Is IBO linear or bent?

Let ρ be the departure of the I–B–O angle of IBO from 180°, in radians, and model the bend as motion in a whole plane with radius ρ. In cm⁻¹,

H = −3.32∇² + V, V = 8920ρ² − 351ρ⁴ + 369ρ⁶.

V was fitted to CCSD(T)/def2-TZVPP energies along a relaxed scan to ρ = 0.8 (rms error 0.5 cm⁻¹), and K = 3.32 comes from the mass-weighted length of that path's inner part; the rounded numbers define H. Its levels E(n, ℓ) have n radial nodes and angular momentum ℓ. Bound γ = 1 − 4[E(0,1) − E(0,0)]/[E(1,0) − E(0,0)], which is −1 for a harmonic linear molecule and +1 for a rigidly bent one. All claims are about this model, not about experiment.

Bounds, including derived ones, are rounded outwards (lower ones down, upper ones up). Slacks come from the printed numbers.

V is lowest at 180°, with harmonic quantum 2√(3.32·8920) = 344.2. Put t = ρ². The uncertainty relation in sector ℓ is ⟨−∇²⟩⟨t⟩ ≥ (ℓ + 1)², so a line under V(t) gives a bound. V exceeds its tangent at t = b by (−351 + 738b + 369t)(t − b)², which is nonnegative only for b ≥ 0.475. For ℓ = 0, b = 0.476 gives −0.07 + 2√(3.32·8836.6676), so E(0,0) ≥ 342.4. For ℓ = 1, b = 0.48 gives −0.75 + 4√(3.32·8838.0928), so E(0,1) ≥ 684.4. For ℓ = 2, b = 0.48 gives −0.75 + 6√(3.32·8838.0928), so E(0,2) ≥ 1027.0.

From above, the radial function ρ^p exp(−kt) has ⟨tʲ⟩ = (p + 1)…(p + j)/(2k)ʲ and kinetic energy 2Kk(1 + ℓ²/p), or 2Kk at ℓ = 0. For ℓ = 0, p = 0 and k = 25.9 give kinetic energy 171.97600 and ⟨V⟩ = 172.20077 − 0.26162 + 0.01593, so E(0,0) ≤ 343.9311. For ℓ = 1, p = 1 and k = 25.9 give kinetic energy 343.95200 and ⟨V⟩ = 344.40154 − 0.78487 + 0.06372, so E(0,1) ≤ 687.6324. For ℓ = 2, p = 2 and k = 25.8 give kinetic energy 513.93600 and ⟨V⟩ = 518.60465 − 1.58194 + 0.16115, so E(0,2) ≤ 1031.1199.

Barta's bound, the least local energy Hψ/ψ of a nodeless radial function, can follow the shape of V. The function exp(−25.22188t)(1 + 0.676t)^(−1) has local energy

(343.924 + 465.949t + 134.106t² + 110.149t³ + 338.489t⁴ + 168.624t⁵)/(1 + 0.676t)²,

which dips to 343.92385 at t = 0 and 343.92399 at t = 0.076. The table gives its minimum, checked by Sturm's theorem, and each bound's slack, which is its distance to the opposite bound in the last row of the final table, relative to the zero-point energy 343.9.

ℓ | Barta's function | bound | slack | slack of the tangent | slack from above
0 | exp(−25.22188t)(1 + 0.676t)^(−1) | 343.9238 | 0.0021% | 0.45% | 4.4×10⁻⁵%
1 | ρ exp(−25.1561t)(1 + 0.611t)^(−1.2) | 687.619 | 0.0037% | 0.94% | 0.00021%
2 | ρ² exp(−25.3047t)(1 + 0.779t)^(−0.74) | 1031.104 | 0.0040% | 1.2% | 0.00064%

E(1,0) has a node, so Barta's bound does not reach it. Write V = −45.222786 + 8917.1083ρ² + (113.94 + 369ρ²)(ρ² − 0.63)², and replace the square of R = ρ² − 0.63 by RPR ≤ R², where P projects on N states of the oscillator in front (and likewise for ρR, with ρ times those states), as Bazley and Fox do. That lowers every level and leaves a finite matrix. With Ritz values from above, in N + 2 states:

N | E(0,0) | E(0,1) | E(0,2) | E(1,0) | γ | time
1 | [343.881, 343.931] | [687.53, 687.64] | [1030.96, 1031.12] | [989, 1031] | [−1.14, −1.00] | 10 ms
2 | [343.93095, 343.93096] | [687.63167, 687.63168] | [1031.1177, 1031.1178] | [1030.70, 1030.91] | [−1.00185, −1.00122] | 10 ms
3 | [343.93095, 343.93096] | [687.63167, 687.63168] | [1031.1177, 1031.1178] | [1030.9033, 1030.9034] | [−1.00125, −1.00124] | 10 ms

So in this model IBO is close to the linear limit. E(1,0) − E(0,2), which is zero for an oscillator, lies in [−0.21450, −0.21430].

Gaps and ratios use the printed bounds unless stated. Intermediate decimals and uncertified values are each rounded from full precision. The verdict uses the row N = 3.